Blume–Emery–Griffiths model on the breathing kagome lattice, with J₁, J₂, J₃, K₁ and D

The infinite breathing kagome lattice has sites (0,0), (2,0), (0,2), repeated with periods (5,0) and (0,5), with metric R² = x² + xy + y². Each site has a spin S = 0 or ±1, and H = Σ J SᵢSⱼ + Σ K Sᵢ²Sⱼ² + Σ D Sᵢ², counting each pair once, with couplings labelled by symmetry class.

class | R² | example | pairs per site
1 | 4 | (0,0) to (2,0) | 1
2 | 9 | (−3,0) to (0,0) | 1
3 | 19 | (−3,0) to (0,2) | 2

Bound the ground-state energy per site, E₀, for (J₁, J₂, J₃, K₁, D) = (−10, 6, −11, 10, 19), (3, −1, 1, 1, 1), (−20, 2, 2, 13, 8) and (4, 1, −1, −2, 1).

With spatial averages Q = ⟨S²⟩, C = ⟨SᵢSⱼ⟩ and X = ⟨Sᵢ²Sⱼ²⟩, the energy per site is E = J₁C₁ + J₂C₂ + 2J₃C₃ + K₁X₁ + DQ. An inequality that holds in every state of a small cluster can be averaged over all the cluster's symmetry images. That makes it a linear constraint on these moments in any configuration, periodic or not. Below, a, b, c, … are the values on a cluster's sites, in order, and brackets give the classes of their pairs. Each step adds a constraint that the last optimum violates, and minimizes E again. The steps were picked from a wider search, with the final certificate known.

For (−10, 6, −11, 10, 19), E = 19Q − 10C₁ + 6C₂ − 22C₃ + 10X₁. Term by term, E ≥ −38 at the moments (Q, C₁, C₂, C₃, X₁) = (0, 1, −1, 1, 0).
On the pair a (−3,0), b (0,2) [in class 3], the integer N = a−b has ⟨N⟩ = 0 and ⟨N²⟩ = 2Q − 2C₃, so N(N−1) ≥ 0 gives L₁ = Q − C₃ ≥ 0. It was −1 at the last optimum; now linear programming gives E ≥ −19 at (1, 1, −1, 1, 0).
On (0,0), (2,0) [in class 1], −ab + a²b² ≥ 0 in all 3² states, so L₂ = −C₁ + X₁ ≥ 0. It was −1; now E ≥ −9 at (1, 1, −1, 1, 1).
On the triangle a (−3,0), b (0,0), c (0,2) [bc in class 1; ab in 2; ac in 3], (2a+b−3c)(2a+b−3c−1) ≥ 0 gives L₃ = 7Q − 3C₁ + 2C₂ − 6C₃ ≥ 0. It was −4; now E ≥ −6 at (1, 0, −1/2, 1, 0).
On the sites of L₂, −a² − b² + a²b² ≥ −1 in all 3² states, so L₄ = 1 − 2Q + X₁ ≥ 0. It was −1; now E ≥ −3 at (1/2, 0, −1/4, 1/2, 0).
On the sites of L₃, a² + c² + ab − 2ac − bc ≥ 0 in all 3³ states, so L₅ = 2Q − C₁ + C₂ − 2C₃ ≥ 0. It was −1/4; now E ≥ −3/2 at (1/2, 0, 0, 1/2, 0).
On (0,0), (2,0), (0,2) [all pairs in class 1], −a² − b² − c² + a²b² + a²c² + b²c² ≥ −1 in all 3³ states, so L₆ = 1 − 3Q + 3X₁ ≥ 0. It was −1/2; now E ≥ −1 at (1/3, 0, 0, 1/3, 0).
The certificate is E + 1 = 10L₁ + 4L₂ + 6L₅ + L₆ + 3X₁, in which no term is negative. From above, a search of periodic cells suggests S = +1 where x − y ≡ 0, 7, 8 mod 15; otherwise S = 0 (9-site cell). Per cell SᵢSⱼ sums to 0 over 9, 0 over 9 and 6 over 18 pairs, which matches the optimum, so E₀ = −1.
Relative to the ordering energy (a uniformly random configuration’s energy minus this one’s), 154/9 + 1 = 163/9, the gap went 204%, 99%, 44%, 28%, 11%, 2.8%, 0, and dropping one constraint reopens it to 17% (L₁), 9.8% (L₂), 5.5% (L₅) or 2.8% (L₆). For general couplings the multipliers are −2J₂ − 2J₃ on L₁, −J₁ − J₂ on L₂, J₂ on L₅, (−2J₃ − D)/3 on L₆ and J₁ + J₂ + 2J₃ + K₁ + D on X₁. Varying D alone, the proof holds for 16 ≤ D ≤ 22. Above 22 the structure is beaten by S = 0 everywhere, with moments (0, 0, 0, 0, 0).

For (3, −1, 1, 1, 1), E = Q + 3C₁ − C₂ + 2C₃ + X₁. With L₁ to L₆, E ≥ −6 at (0, −1, 1, −1, 0).
On (−3,0), (0,0) [in class 2], (b−a)(b−a−1) ≥ 0 gives L₇ = Q − C₂ ≥ 0. It was −1; now E ≥ −5 at (0, −1, 0, −1, 0).
On the sites of L₂, ab + a²b² ≥ 0 in all 3² states, so L₈ = C₁ + X₁ ≥ 0. It was −1; now E ≥ −4 at (0, −1, 0, −1, 1).
On the sites of L₂, a² + b² − 2a²b² ≥ 0 in all 3² states, so L₉ = Q − X₁ ≥ 0. It was −1, but (1, −1, 1, −1, 1) still reaches −4.
On (5,0), (0,2), (2,5) [all pairs in class 3], a² + b² + c² + 2ab + 2ac + 2bc ≥ 0 in all 3³ states, so L₁₀ = Q + 2C₃ ≥ 0. It was −1; now E ≥ −3 at (1, −1, 1, −1/2, 1).
On the sites of L₆, 2a² + 2b² + 2c² + 3ab + 3ac + 3bc − a²b² − a²c² − b²c² ≥ 0 in all 3³ states, so L₁₁ = 2Q + 3C₁ − X₁ ≥ 0. It was −2; now E ≥ −4/3 at (2/3, −1/3, 2/3, −1/3, 1/3).
The certificate is E + 4/3 = (4/3)L₄ + L₇ + (1/2)L₈ + L₁₀ + (5/6)L₁₁. Take S = −1 where x − y ≡ 0 mod 3; S = +1 for 2; otherwise S = 0 (9-site cell). Per cell SᵢSⱼ sums to −3 over 9, 6 over 9 and −6 over 18 pairs, which matches the optimum, so E₀ = −4/3.
Relative to the ordering energy, 10/9 + 4/3 = 22/9, the gap went 191%, 150%, 109%, 109%, 68%, 0, and dropping one constraint reopens it to 14% (L₄), 14% (L₇), 55% (L₁₀) or 68% (L₁₁). Dropping just L₈ costs nothing. The simpler choice of S = −1 where y ≡ 0, 7 mod 10; otherwise S = +1 (6-site cell) has moments (1, −1/3, 1, −1/3, 1), so the certificate's nonzero terms are L₈ = 2/3 and L₁₀ = 1/3, and it lies (1/2)·(2/3) + 1/3 = 2/3 above the lower bound.

For (−20, 2, 2, 13, 8), E = 8Q − 20C₁ + 2C₂ + 4C₃ + 13X₁. With L₁ to L₁₁, E ≥ −3 at (1, 1, −1, −1/2, 1).
On the sites of L₁₀, ab + ac + bc ≥ −1 in all 3³ states, so L₁₂ = 1 + 3C₃ ≥ 0. It was −1/2; now E ≥ −8/3 at (2/3, 2/3, −1, −1/3, 2/3).
On the sites of L₇, a² + b² + 2ab ≥ 0 in all 3² states, so L₁₃ = Q + C₂ ≥ 0. It was −1/3; now E ≥ −7/3 at (1, 1, −1, −1/3, 1).
On (0,−3), (−3,0), (0,0) [all pairs in class 2], a² + b² + c² + 2ab + 2ac + 2bc ≥ 0 in all 3³ states, so L₁₄ = Q + 2C₂ ≥ 0. It was −1; now E ≥ −4/3 at (2/3, 2/3, −1/3, −1/3, 2/3).
The certificate is E + 4/3 = 20L₂ + 7L₉ + (4/3)L₁₂ + L₁₄. Take S = −1 where x − y ≡ 0, 2, 13 mod 15; S = +1 for 3, 5, 7; otherwise S = 0 (9-site cell). Per cell SᵢSⱼ sums to 6 over 9, −3 over 9 and −6 over 18 pairs, which matches the optimum, so E₀ = −4/3.
Relative to the ordering energy, 100/9 + 4/3 = 112/9, the gap went 13%, 11%, 8.0%, 0, and dropping one constraint reopens it to 134% (L₂), 29% (L₉), 5.4% (L₁₂) or 8.0% (L₁₄). For general couplings the multipliers are −J₁ on L₂, −J₁ − K₁ on L₉, (2J₁ − J₂ + 2K₁ + 2D)/2 on L₁₀, (J₂ + 2J₃ − 2J₁ − 2K₁ − 2D)/3 on L₁₂ and J₂/2 on L₁₄. Varying J₃ alone, the proof holds for J₃ ≥ 0. Below 0 the structure is beaten by S = 0 everywhere, with moments (0, 0, 0, 0, 0).

For (4, 1, −1, −2, 1), E = Q + 4C₁ + C₂ − 2C₃ − 2X₁. With L₁ to L₁₄, E ≥ −14/3 at (1, −1/3, −1/2, 11/12, 1).
The certificate is E + 14/3 = L₅ + (5/3)L₁₁ + (13/3)(1 − Q) + (1/3)(1 − X₁). Take S = −1 where x − y ≡ 0, 7, 8 mod 15; otherwise S = +1 (9-site cell). Per cell SᵢSⱼ sums to −3 over 9, −3 over 9 and 18 over 18 pairs, and the moments are (1, −1/3, −1/3, 1, 1), so E₀ = −14/3.
Relative to the ordering energy, −2/9 + 14/3 = 40/9, dropping one constraint reopens the gap to 3.8% (L₅) or 64% (L₁₁). The simpler choice of S = −1 where y ≡ 2 mod 5; otherwise S = +1 (3-site cell) has moments (1, −1/3, −1/3, −1/3, 1), so the certificate's nonzero term is L₅ = 8/3, and it lies 8/3 above the lower bound.

The searches whose results were kept took 0.2 s.